Bosons with density-assisted hopping on the rock-salt lattice at filling 1/2

Each site of the infinite rock-salt lattice (simple cubic, with A and B sites alternating) holds any number of bosons, n = b†b. An A site (1/2 of all) has 6 neighbours, and a B site has 6 neighbours.
H = −Σ_⟨ij⟩ K_ij + Σ u_i, with K_ij = b_i†b_j + (1/3)b_i†(n_i + n_j)b_j + h.c. and u = 8n(n − 1), to which B sites add 8n.
Bound e, the lowest energy per site at mean density ⟨n⟩ = 1/2.

Bounds and percentage ranges are rounded outwards (lower ends down, upper ends up). Gaps and other percentages come from the printed numbers.

Anderson's bound writes H as a sum of overlapping cluster Hamiltonians h, each at least its lowest level. Single bonds need no chemical potential here. Each h conserves N = Σ n, so small N can be diagonalized (levels at or near the minimum are rounded down, to certified floors). For the tail of large N, h is bounded by a sum of one-site floors, since K_ij ≤ κ_i + κ_j with κ = (2/3)n + (2/3)n².
A bond, from A to B, has h = −K₁₂ + (1/6)u₁ + (1/6)u₂. On |0, 2⟩, |1, 1⟩, |2, 0⟩ it is [16/3, −(4/3)√2, 0; −(4/3)√2, 4/3, −(4/3)√2; 0, −(4/3)√2, 8/3]. For N = 0…3 the lowest levels are 0, −0.5352, −0.431, 0.326. For whole n the floor is (2/3)n² − 2n ≥ n − 10/3 on A and (2/3)n² − (2/3)n ≥ n − 1 on B, so h ≥ N − 13/3, which is at least −0.3334 from N = 4 on. So e ≥ 3 × (−0.5352) ≥ −1.606.

For the star of bonds around a B site, let h be u + 0.88n at the centre, plus the mean of u + 0.88n − 6K over its 6 neighbours. For N = 0…8 the lowest levels are 0, −0.493, −0.899, −1.198, −1.366, −1.3665, −1.139, −0.573, 0.299, and none is below 1.446 from there to N = 15. For whole n the floor is 4n² − 3.12n ≥ 1.4n − 0.52 on the centre and (2/3)n² − (139/75)n ≥ 1.4n − 3.84 on each of 6 tips, so h ≥ 1.4N − 23.56, which is at least −1.16 from N = 16 on. The stars add up to H with u replaced by u + 0.88n, so e ≥ −0.44 + 1/2 × (−1.3665) ≥ −1.124.

Trial states bound e from above. The best Gutzwiller product of one-site states that was found has probabilities P(0), P(1), … ≈ 0.356, 0.580, 0.062, 0.002, <0.001, … with |⟨b⟩| = 0.74 on A, and 0.732, 0.248, 0.019, 0.001, <0.001, … with |⟨b⟩| = 0.53 on B. From its unrounded amplitudes, on-site energy 1.8789 and hopping −2.8616 give e ≤ −0.982. Products of clusters of 2 sites, holding 1/6 of the bonds, give −0.987. Those of 4 sites, holding 1/3 of the bonds, give −0.991.

In the table, a cluster's bonds first have equal weights within a class, each with its share of its ends. Then each u, n and bond gets its own weight. The chemical potential is optimized for every entry. Sectors up to the listed N are certified one by one, on symmetric states, which hold the lowest level by Perron–Frobenius. Gaps from the reweighted bounds to −0.991 are relative to T = 2.84, the size of the hopping energy in the cluster product.
clusters | sites | N ≤ | states in the largest sector | e ≥ (equal) | e ≥ (reweighted) | gap | seconds
bonds | 2 | 24 | 25 | −1.606 | −1.606 | 22% | 0.07
4-rings | 4 | 8 | 55 | −1.316 | −1.316 | 11% | 0.05
two 4-rings on one bond | 6, 6 | 12 | 3164 | −1.222 | −1.205 | 7.5% | 2
stars | 7, 7 | 17 | 797 | −1.155 | −1.124 | 4.7% | 2

Once averaged over the lattice's symmetries, a state has the same ⟨n⟩, ⟨u⟩ and ⟨K⟩ throughout each class, and reweighting exploits that. The optimum of the equally weighted stars has these uncertified averages:
part | averages | its best share of the class's u or K
α: 1 A site of degree 6 | ⟨n⟩ = 0.70, ⟨u⟩ = 0.59 | <0.01
β: 6 B sites of degree 1 | ⟨n⟩ = 0.22, ⟨u⟩ = 1.85 | <0.01
6 bonds α–β | ⟨K⟩ = 0.79 | <0.01
γ: 1 B site of degree 6 | ⟨n⟩ = 0.30, ⟨u⟩ = 2.75 | 1.00
δ: 6 A sites of degree 1 | ⟨n⟩ = 0.78, ⟨u⟩ = 0.99 | 1.00
6 bonds γ–δ | ⟨K⟩ = 1.01 | 1.00
After reweighting, and leaving out any cluster whose bonds get almost no weight, ⟨u⟩ = 0.80 on A sites, ⟨u⟩ = 2.45 on B sites and ⟨K⟩ = 0.92 on bonds. Leaving the weights of n, of u or of the bonds unoptimized gives −1.140, −1.143 or −1.142. With all weights free, also making equivalent sites agree on every P(n) up to n = 4 adds nothing visible. Thus −1.124 ≤ e ≤ −0.991, and the Gutzwiller bound is too high by 0.31% to 5.0% of T.

With the hopping scaled by s, using reweighted stars:
s | e ≥ | Gutzwiller e ≤ | its largest |⟨b⟩|
1/4 | −0.026 | 0.001 | <0.01
1/2 | −0.137 | −0.002 | 0.25
3/4 | −0.517 | −0.345 | 0.67
5/4 | −1.862 | −1.748 | 0.76
As e is concave in s, the true hopping energy at s = 1 is at least (−1.862 + 0.991)/0.25 = −3.484 and at most (−0.991 + 0.517)/0.25 = −1.896.